Stability against breakup of charges (−1, −1, −1, +2, +2) of masses (3, 3, 1.5, 1, 1) in a plane

Five point charges move in a continuous plane, with H = Σ pᵢ²/2mᵢ + Σᵢ<ⱼ qᵢqⱼ/rᵢⱼ and ħ = 1. Particles 1 to 5 have charges −1, −1, −1, +2, +2 and masses 3, 3, 1.5, 1, 1. E is the bottom of the spectrum, at zero total momentum, with identical particles symmetric in space. Labels such as 14 name groups of particles. Is there a bound state, and by how much?

All bounds are rounded outwards (lower ones down, upper ones up), with T and the required −V rounded up. Percentages come from the printed numbers and, except the first trial function's, are rounded down.

By the HVZ theorem the continuum starts at the lowest breakup into two fragments. A trial energy proves binding only against lower bounds on those. A fragment with no attraction counts as 0, and a pair with attraction −g/r and ν = 1/mᵢ + 1/mⱼ has −2g²/ν. Triples are bounded below by a verified local energy (Barta) or by their pairs, and quadruples by a splitting into triples. Upper bounds come from Gaussians or from their own breakups. Rounded outwards:
14, 15, 24, 25: g = 2, ν = 4/3, energy −6
34, 35: g = 2, ν = 5/3, energy −4.8
124, 125: [−9.5295, −9.4792], at least 57% below its pair 14
134, 135, 234, 235: [−8.4453, −8.4139], at least 40% below its pair 14
145, 245: [−6.0157, −6.0000], not shown to be below its pair 14
345: [−4.8124, −4.8000], not shown to be below its pair 34
1234, 1235: [−10.6643, −9.7120]
1245: [−15.1895, −12.0000]
1345, 2345: [−13.0846, −10.8000]

The breakups, up to symmetry, are:
fragments | their charges | energy
134 + 25 | 0, +1 | [−14.4453, −14.4139]
124 + 35 | 0, +1 | [−14.3295, −14.2792]
1245 + 3 | +2, −1 | [−15.1895, −12.0000]
1345 + 2 | +2, −1 | [−13.0846, −10.8000]
1234 + 5 | −1, +2 | [−10.6643, −9.7120]
145 + 23 | +3, −2 | [−6.0157, −6.0000]
345 + 12 | +3, −2 | [−4.8124, −4.8000]
123 + 45 | −3, +4 | 0
The threshold is in [−15.1895, −14.4139]. If the lowest breakup has oppositely charged fragments, their 1/r tail binds them. So it's enough to get below the breakups whose fragments aren't oppositely charged, which lie at or above −14.4453 (134 + 25).

A first trial function is exp(−Σ aᵢⱼrᵢⱼ²), with a₁₄ = a₁₅ = a₂₄ = a₂₅ = 1.1, a₃₄ = a₃₅ = 0.79 and the rest zero. Its kinetic energy is Σaν ≈ (4 × 1.1 × 4/3 + 2 × 0.79 × 5/3) ≈ 8.50. Each ⟨1/r⟩ is √(2π/Ω), where Ω is the pair's resistance in a network of conductances aᵢⱼ: Ω₁₂ = 0.9091, Ω₁₃ = Ω₂₃ = 1.087, Ω₁₄ = Ω₁₅ = Ω₂₄ = Ω₂₅ = 0.6218, Ω₃₄ = Ω₃₅ = 0.8001, Ω₄₅ = 0.6689. The potential energy is 2.629 + 2 × 2.404 − 8 × 3.179 − 4 × 2.802 + 4 × 3.065 ≈ −16.94. The total, about −8.44, is 44% short of −15.1895.

Sums of such Gaussians, symmetrized and with every aᵢⱼ locally optimized as a random search adds terms, under a growing cap on their widths, give in ball arithmetic the upper bounds U. Margins are relative, and rounded down.
Gaussians | U | margin below −15.1895 | below −14.4139 (no proof) | seconds
1 | −12.60 | −17.1% | −12.6% | 0.03
4 | −15.58 | 2.57% | 8.09% | 0.2
12 | −16.57 | 9.08% | 14.9% | 0.9
35 | −16.8429 | 10.8% | 16.8% | 2.8
100 | −16.8949 | 11.2% | 17.2% | 8.7
300 | −16.9026 | 11.2% | 17.2% | 43

U first passes −15.1895 with four Gaussians. The system is bound, by at least 1.71. A separate splitting of H into triples gives E ≥ −23.775, so the binding energy is at most 9.37.

In the last trial state (⟨1/r⟩ is rounded so as to raise the energy, and ⟨r⟩ is uncertified):
pairs | qᵢqⱼ | ⟨1/r⟩ | ⟨r⟩ | ⟨r⟩ of the pair alone
12 | +1 | 3.3445 | 0.463 | –
13, 23 | +1 | 2.9576 | 0.530 | –
14, 15, 24, 25 | −2 | 4.6372 | 0.433 | 0.333
34, 35 | −2 | 3.9102 | 0.494 | 0.417
45 | +4 | 2.4186 | 0.599 | –
Its potential energy is thus V ≤ −33.804, and its kinetic energy is found to be T ≤ 5.3727/m₁ + 5.3727/m₂ + 3.3573/m₃ + 5.5414/m₄ + 5.5414/m₅. For other masses the same state, best dilated, gives E ≤ −V²/(4T). That proves binding if it's below each breakup whose fragments don't have opposite charges, since a 1/r tail binds any that do. For a fragment of three or more, lighter particles keep the lower bound, and ones f times as heavy at worst multiply it by f. For example:
change | T | E ≤ | those breakups ≥ | verdict
m₁ × 0.8 | 17.351 | −16.464 | −14.446 (134 + 25) | bound
m₁ × 1.25 | 16.545 | −17.266 | −16.712 (124 + 35) | bound
m₃ × 0.8 | 17.463 | −16.359 | −14.446 (134 + 25) | bound
m₃ × 1.25 | 16.456 | −17.360 | −16.557 (134 + 25) | bound
m₄ × 0.8 | 18.289 | −15.620 | −14.446 (134 + 25) | bound
m₄ × 1.25 | 15.795 | −18.086 | −16.712 (124 + 35) | bound
m₁ and m₂ × 0.8 | 17.799 | −16.050 | −14.330 (124 + 35) | bound
m₁ and m₂ × 1.25 | 16.187 | −17.648 | −16.873 (134 + 25) | bound
m₄ and m₅ × 0.8 | 19.674 | −14.520 | −13.704 (124 + 35) | bound
m₄ and m₅ × 1.25 | 14.687 | −19.451 | −17.616 (134 + 25) | bound
At the original masses it's enough that −V ≥ 32.047 > √(4 × 16.903 × 15.1895). The repulsions add up to at most 18.94 and can only raise thresholds, so they could all be 9.2% stronger.